Replacing the long-range repulsion in calicene by a short-range lower bound

The molecule is C₈H₆, with the SMILES C1=CC(=C2C=C2)C=C1. Its eight carbons, numbered in that order, have one π orbital each, and the nine bonds are 1–2–3–4–5–6, 7–8, 1–8, 3–7 and 4–6. The Hamiltonian is H = −Σ tᵢⱼhᵢⱼ + U Σ nᵢ↑nᵢ↓ + Σ Vᵢⱼ(nᵢ − 1)(nⱼ − 1), where hᵢⱼ = Σσ (c†ᵢσ cⱼσ + h.c.) hops along a bond. The hopping tᵢⱼ is 2.6 eV on 1–2, 3–4, 5–6 and 7–8, and 2.2 eV on the other bonds, with U = 11.13 eV. The geometry is idealized as flat, with bonds of 1.4 Å, regular rings and radial bonds from the rings; 2–3–4–5 is trans. The last sum has each pair of atoms once. At r Å apart, Vᵢⱼ is the Mataga–Nishimoto form U/(1 + Ur/14.4) rounded to 0.01 eV, which at the shortest distances gives 5.35 eV at 1.40 Å, 4.05 eV at 2.265 Å and 3.80 eV at 2.495 Å.

E₀ is the lowest energy of this finite Pariser–Parr–Pople model with eight π electrons. How much of the repulsion can a short-range model keep, while staying below it as an operator?

Bounds are rounded outwards (lower ones down, upper ones up), and the uniform repulsion W is rounded down. Errors come from the printed numbers.

Up to one-body terms the repulsion is ½Σᵢⱼ Vᵢⱼnᵢnⱼ, with Vᵢᵢ = U. Its rows for inequivalent atoms are:
atom 1: 11.13, 5.35, 4.05, 2.93, 2.30, 2.38, 4.05, 5.35
atom 2: 5.35, 11.13, 5.35, 3.80, 2.78, 3.03, 4.05, 4.05
atom 3: 4.05, 5.35, 11.13, 5.35, 3.60, 3.60, 5.35, 4.05
atom 4: 2.93, 3.80, 5.35, 11.13, 5.35, 5.35, 3.80, 2.93
atom 5: 2.30, 2.78, 3.60, 5.35, 11.13, 5.35, 3.03, 2.38

Put xᵢ = nᵢ − ρᵢ, with ρ = (1.03, 1.04, 1.09, 0.95, 0.91, 0.91, 1.04, 1.03) rounded from the symmetry-averaged density of H's numerical ground state and adjusted so that Σxᵢ = 0; all eigenvalues below are on such neutral vectors. If V − W is positive semidefinite on them, dropping ½x·(V − W)x can only lower the energy. This is Onsager's argument, and it leaves the repulsion W and a one-body potential. The simpler model's ground state, tried in the full H, also gives an upper bound. A uniform on-site W can be as large as V's least eigenvalue, 4.664 eV, whose charge pattern is (0.10, −0.34, 0.68, −0.50, 0.14, 0.14, −0.34, 0.10). With W = 4.66 eV, the dropped term's mean in H's numerical ground state is spread over V's eigenvectors as follows.

eigenvalue v | ⟨x²⟩ along it | ½(v − 4.66)⟨x²⟩
4.664 | 0.5446 | 0.001
4.971 | 0.5594 | 0.087
5.537 | 0.3822 | 0.168
5.755 | 0.5278 | 0.289
7.785 | 0.2802 | 0.438
7.914 | 0.1555 | 0.253
13.773 | 0.0950 | 0.433

A small semidefinite program then chooses, for each of two ranges, a W that is positive semidefinite on neutral vectors and makes that mean nearly least, and V − W ⪰ 0 is checked exactly after rounding. The table has one entry of each symmetry class where some W isn't 0.

atom or pair | V | W on-site | W up to one bond
1 | 11.13 | 4.81 | 6.82
2 | 11.13 | 5.15 | 6.37
3 | 11.13 | 4.07 | 5.63
4 | 11.13 | 4.85 | 6.75
5 | 11.13 | 5.64 | 9.35
1–2 | 5.35 | 0 | 1.08
1–8 | 5.35 | 0 | 1.12
2–3 | 5.35 | 0 | 0.65
3–4 | 5.35 | 0 | 0.49
4–5 | 5.35 | 0 | 2.44
5–6 | 5.35 | 0 | 3.67

Each interacting model's energy is certified by Cholesky factorization in every spin sector, in about 2.9 s. The best determinant found, which breaks spin symmetry with |n↑ − n↓| up to 0.29, gives −13.466 eV, which is 2.120 eV above the last row's upper bound. Errors are measured from that bound, as shares of this correlation energy.

W | largest eigenvalue of V − W | dropped term's mean in H's state | Σ⟨nᵢ↑nᵢ↓⟩ in the simpler model | E₀ ≥ | E₀ ≤ | lower bound's error
none (Hartree) | 13.77 | 7.597 | 2.03 | −25.474 | −13.379 | 466%
uniform on-site | 9.11 | 1.669 | 1.48 | −17.451 | −15.354 | 88%
on-site | 8.56 | 1.242 | 1.43 | −16.978 | −15.408 | 66%
up to one bond | 2.61 | 0.308 | 1.32 | −15.909 | −15.571 | 15%
all of V | 0.00 | 0.000 | 1.29 | −15.587 | −15.586 | –

Cutting V off in the fluctuations x, while keeping the one-body potential, isn't safe. Taking U alone or U and the bonds' Vᵢⱼ as W leaves least eigenvalues of −6.47 and −7.58 eV in V − W, and gives energies of about −10.567 and −15.576 eV, both above E₀.